Bazley's projection for a perturbed oscillator in three dimensions

(a) A particle in three dimensions has H = −∇² + V with V = V₀ + P, V₀ = r²/4 and P = r⁴/5 (ħ²/2m = 1). E₀ is its lowest energy with angular momentum ℓ = 2. Bound E₀ from below using only matrix elements of 1/P.
(b) As in (a), with P = 2r⁴/5.

Bounds are rounded outwards (lower ones down, upper ones up). Gaps and percentages come from the rounded numbers as printed.

(a) Writing ψ = r²Yf(r), with Y a spherical harmonic, makes f a radial function in 7 dimensions, with ∇²f = f″ + 6f′/r and weight r⁶.

With V₀ alone the levels are eₙ = (1/2)(4n + 7), so E₀ ≥ 7/2. As P > 0, Cauchy–Schwarz gives P ≥ Σ|φᵢ⟩(M⁻¹)ᵢⱼ⟨φⱼ| over the first few eigenfunctions, with Mᵢⱼ = (φᵢ, φⱼ/P). This leaves all other levels unmoved. Here 1/P = 5/r⁴. In units of ‖φ₀‖², integrals are averages over e^(−r²/2), with ⟨rⁿ⁺²⟩/⟨rⁿ⟩ = n + 7.

Start with φ₀ = e^(−r²/4):
  M₀₀ = ⟨5/r⁴⟩ = 1/3
The lowest level moves to 7/2 + 3 = 13/2, but e₁ = 11/2 stays put and caps the bound.

Add φ₁ = (1 − r²/7)e^(−r²/4), of energy 11/2 and squared norm 2/7:
  M₀₁ = ⟨5/r⁴ − 5/(7r²)⟩ = 1/3 − 1/7 = 4/21
  M₁₁ = ⟨5/r⁴ − 10/(7r²) + 5/49⟩ = 1/3 − 2/7 + 5/49 = 22/147
On this span the operator is diag(e) + M⁻¹diag(‖φ‖²) = [[29/2, −4], [−14, 25/2]]. Its characteristic equation 4E² − 108E + 501 = 0 has no root below 5.95, which is under e₂ = 15/2 and so bounds E₀.

Add φ₂ = (1 − 2r²/7 + r⁴/63)e^(−r²/4), of energy 15/2 and squared norm 8/63:
  M₀₂ = ⟨5/r⁴ − 10/(7r²) + 5/63⟩ = 1/3 − 2/7 + 5/63 = 8/63
  M₁₂ = ⟨5/r⁴ − 15/(7r²) + 125/441 − 5r²/441⟩ = 1/3 − 3/7 + 125/441 − 5/63 = 16/147
  M₂₂ = ⟨5/r⁴ − 20/(7r²) + 250/441 − 20r²/441 + 5r⁴/3969⟩ = 1/3 − 4/7 + 250/441 − 20/63 + 5/63 = 40/441
On this span the operator is diag(e) + M⁻¹diag(‖φ‖²) = [[161/10, −36/5, 8/5], [−126/5, 349/10, −56/5], [63/5, −126/5, 201/10]]. Its characteristic equation 40E³ − 2844E² + 44126E − 177261 = 0 has no root below 6.46, which is under e₃ = 19/2 and so bounds E₀.

Upper bound. Take f = (1 + 2r²)φ with φ = e^(−r²). Averaging over the normalized φ², ⟨rⁿ⁺²⟩/⟨rⁿ⟩ = (n + 7)/4, so ⟨r²⟩ = 7/4, ⟨r⁴⟩ = 63/16, ⟨r⁶⟩ = 693/64 and ⟨r⁸⟩ = 9009/256. Then
  norm = ⟨4r⁴ + 4r² + 1⟩ = 63/4 + 7 + 1 = 95/4
  kinetic = ⟨16r⁶ − 16r⁴ + 4r²⟩ = 693/4 − 63 + 7 = 469/4
  potential = ⟨4r⁸/5 + 9r⁶/5 + 6r⁴/5 + r²/4⟩ = 9009/320 + 6237/320 + 189/40 + 7/16 = 8449/160
and E₀ ≤ (469/4 + 8449/160)/(95/4) = 27209/3800 < 7.17.

So 6.46 ≤ E₀ ≤ 7.17, a gap of 20% of the shift that P causes (3.55). Numerically (uncertified) E₀ ≈ 7.050. On the same scale the lower bounds 3.50, 5.50, 5.95 and 6.46 miss it by 100%, 44%, 31% and 17%, and the upper by 3.4%.

(b) With V₀ alone the levels are eₙ = (1/2)(4n + 7), so E₀ ≥ 7/2. Here 1/P = 5/(2r⁴).

Start with φ₀ = e^(−r²/4):
  M₀₀ = ⟨5/(2r⁴)⟩ = 1/6
The lowest level moves to 7/2 + 6 = 19/2, but e₁ = 11/2 stays put and caps the bound.

Add φ₁ = (1 − r²/7)e^(−r²/4), of energy 11/2 and squared norm 2/7:
  M₀₁ = ⟨5/(2r⁴) − 5/(14r²)⟩ = 1/6 − 1/14 = 2/21
  M₁₁ = ⟨5/(2r⁴) − 5/(7r²) + 5/98⟩ = 1/6 − 1/7 + 5/98 = 11/147
On this span the operator is diag(e) + M⁻¹diag(‖φ‖²) = [[51/2, −8], [−28, 39/2]]. Its characteristic equation 4E² − 180E + 1093 = 0 has no root below 7.23, which is under e₂ = 15/2 and so bounds E₀.

Add φ₂ = (1 − 2r²/7 + r⁴/63)e^(−r²/4), of energy 15/2 and squared norm 8/63:
  M₀₂ = ⟨5/(2r⁴) − 5/(7r²) + 5/126⟩ = 1/6 − 1/7 + 5/126 = 4/63
  M₁₂ = ⟨5/(2r⁴) − 15/(14r²) + 125/882 − 5r²/882⟩ = 1/6 − 3/14 + 125/882 − 5/126 = 8/147
  M₂₂ = ⟨5/(2r⁴) − 10/(7r²) + 125/441 − 10r²/441 + 5r⁴/7938⟩ = 1/6 − 2/7 + 125/441 − 10/63 + 5/126 = 20/441
On this span the operator is diag(e) + M⁻¹diag(‖φ‖²) = [[287/10, −72/5, 16/5], [−252/5, 643/10, −112/5], [126/5, −252/5, 327/10]]. Its characteristic equation 40E³ − 5028E² + 118046E − 611331 = 0 has no root below 7.33, which is under e₃ = 19/2 and so bounds E₀.

Upper bound. Take f = (1 + r²)φ with φ = e^(−r²). Averaging over the normalized φ², ⟨rⁿ⁺²⟩/⟨rⁿ⟩ = (n + 7)/4, so ⟨r²⟩ = 7/4, ⟨r⁴⟩ = 63/16, ⟨r⁶⟩ = 693/64 and ⟨r⁸⟩ = 9009/256. Then
  norm = ⟨r⁴ + 2r² + 1⟩ = 63/16 + 7/2 + 1 = 135/16
  kinetic = ⟨4r⁶⟩ = 693/16
  potential = ⟨2r⁸/5 + 21r⁶/20 + 9r⁴/10 + r²/4⟩ = 9009/640 + 14553/1280 + 567/160 + 7/16 = 37667/1280
and E₀ ≤ (693/16 + 37667/1280)/(135/16) = 93107/10800 < 8.622.

So 7.330 ≤ E₀ ≤ 8.622, a gap of 26% of the shift that P causes (5.06). Numerically (uncertified) E₀ ≈ 8.5581. On the same scale the lower bounds 3.500, 5.500, 7.230 and 7.330 miss it by 100%, 60%, 26% and 24%, and the upper by 1.3%.